A parabolic quantum dot with Rashba coupling in a magnetic field

An electron in the continuum plane has H = ½π² + 1.125r² + ½(σ_xπ_y − σ_yπ_x) − 0.25σ_z, with π = p + 2(−y, x) for a field B = 4, Pauli matrices σ and ħ = m = e = 1. Enclose E, the lowest level with J = L_z + σ_z/2 = −3/2.

Bounds, including intermediate ones, are rounded outwards (lower ones down, upper ones up). Relative gaps come from the printed numbers.

The Fock–Darwin frequencies are Ω = √(2.25 + 4) = 2.5 and Ω ± B/2 = 4.5 and 0.5. With n₊ and n₋ circular quanta, L_z = n₊ − n₋ and the energy is 2.5 + 4.5n₊ + ½n₋ − 0.25σ_z. The coupling raises n₊ while turning ↑ to ↓, with the squared element (0.5·4.5)²(n₊ + 1)/2.5 = 2.025(n₊ + 1), and raises n₋ while turning ↓ to ↑, with 0.025(n₋ + 1). The sector is a chain with energies aᵢ and bonds bᵢ from i to i + 1:
i | n₊, n₋, spin | aᵢ | bᵢ²
0 | 0, 1, ↓ | 3.25 | 0.05
1 | 0, 2, ↑ | 3.25 | 2.025
2 | 1, 2, ↓ | 8.25 | 0.075
3 | 1, 3, ↑ | 8.25 | 4.05
4 | 2, 3, ↓ | 13.25 | 0.1
5 | 2, 4, ↑ | 13.25 | 6.075
6 | 3, 4, ↓ | 18.25 | 0.125

Read as a gauge field, the coupling costs 0.25, and the diamagnetic inequality gives H ≥ 1.5 − 0.25 − 0.25 = 1. Completing a square on each mode instead leaves 2.5 − 0.25 − 0.45 for ↑ and 2.5 + 0.25 − 0.05 for ↓, so H ≥ 1.8.

Cutting the chain gives upper bounds. For lower bounds, Cauchy–Schwarz trades each bond b of the tail for shifts −w and −b²/w of its two sites. If the tail then stays above ε, there are at most as many levels below ε as negative pivots dᵢ = aᵢ − ε − bᵢ²/dᵢ₊₁.

Keep 3 sites, with w alternating between 0.015 and 0.41 from b₂ on. Site 3 becomes 8.25 − 0.41 − 0.075/0.015 ≥ 2.84000, and site 4 becomes 13.25 − 0.015 − 4.05/0.41 ≥ 3.35695. Every two sites these rise by 3.3 and 0.061. At ε = 2.77411:
  d₂ = 5.47589 − 0.015 ≈ 5.46089
  d₁ = 0.47589 − 2.025/5.46089 ≈ 0.1050713
  d₀ = 0.47589 − 0.05/0.1050713 ≈ 0.000023
With no negative pivots, E ≥ 2.77411. The plain cut at ε = 2.77491 has
  d₂ = 5.47509
  d₁ = 0.47509 − 2.025/5.47509 ≈ 0.105233
  d₀ = 0.47509 − 0.05/0.105233 ≈ −0.000046
With one negative pivot, E ≤ 2.77491.

Keep 5 sites, with w alternating between 0.01 and 0.41 from b₄ on. Site 5 becomes 13.25 − 0.41 − 0.1/0.01 ≥ 2.840000000, and site 6 becomes 18.25 − 0.01 − 6.075/0.41 ≥ 3.422926829. Every two sites these rise by 2.5 and 0.061. At ε = 2.774127707:
  d₄ = 10.475872293 − 0.01 ≈ 10.4658723
  d₃ = 5.475872293 − 4.05/10.4658723 ≈ 5.08890025
  d₂ = 5.475872293 − 0.075/5.08890025 ≈ 5.4611343346
  d₁ = 0.475872293 − 2.025/5.4611343346 ≈ 0.10507020759
  d₀ = 0.475872293 − 0.05/0.10507020759 ≈ 0.0000000058
With no negative pivots, E ≥ 2.774127707. The plain cut at ε = 2.774127765 has
  d₄ = 10.475872235
  d₃ = 5.475872235 − 4.05/10.4758722 ≈ 5.08926958
  d₂ = 5.475872235 − 0.075/5.08926958 ≈ 5.4611353462
  d₁ = 0.475872235 − 2.025/5.4611353462 ≈ 0.10507021827
  d₀ = 0.475872235 − 0.05/0.10507021827 ≈ −0.0000000038
With one negative pivot, E ≤ 2.774127765.

In exact arithmetic, with gaps relative to the oscillator energy 2.5:
sites | first w | lower | upper | relative gap | seconds
1 | 0.51 | 2.73 | 3.26 | 0.21 | 0.03
2 | 0.41 | 2.74 | 3.03 | 0.12 | 0.04
3 | 0.015 | 2.77411 | 2.77491 | 3.2e-4 | 0.04
4 | 0.41 | 2.774124 | 2.774183 | 2.4e-5 | 0.04
5 | 0.01 | 2.774127707 | 2.774127765 | 2.3e-8 | 0.04

The eigenstate's weights on sites 0 to 4 are about 0.1713, 0.7758, 0.0527, 1.5e-4 and 5.6e-6 (uncertified). They give ⟨σ_z⟩ ≈ 0.552.

The lowest level at six values of J:
J | without the coupling | lower | upper
3/2 | 6.75 | 6.04010 | 6.04011
1/2 | 2.25 | 1.87304 | 1.87305
−1/2 | 2.75 | 2.31854 | 2.31855
−3/2 | 3.25 | 2.77412 | 2.77413
−5/2 | 3.75 | 3.23565 | 3.23566
−7/2 | 4.25 | 3.70122 | 3.70123
Of these, J = 1/2 is the lowest. Any other J has n₊ ≥ 2 or n₋ ≥ 4, so its quanta carry at least 2. Completing squares with a share 0.45 of that energy absorbs the coupling, and leaves at least 2.5 + 0.55·2 + min(−0.25 − 0.45/0.45, 0.25 − 0.05/0.45) ≥ 2.350, so J = 1/2 is the ground state.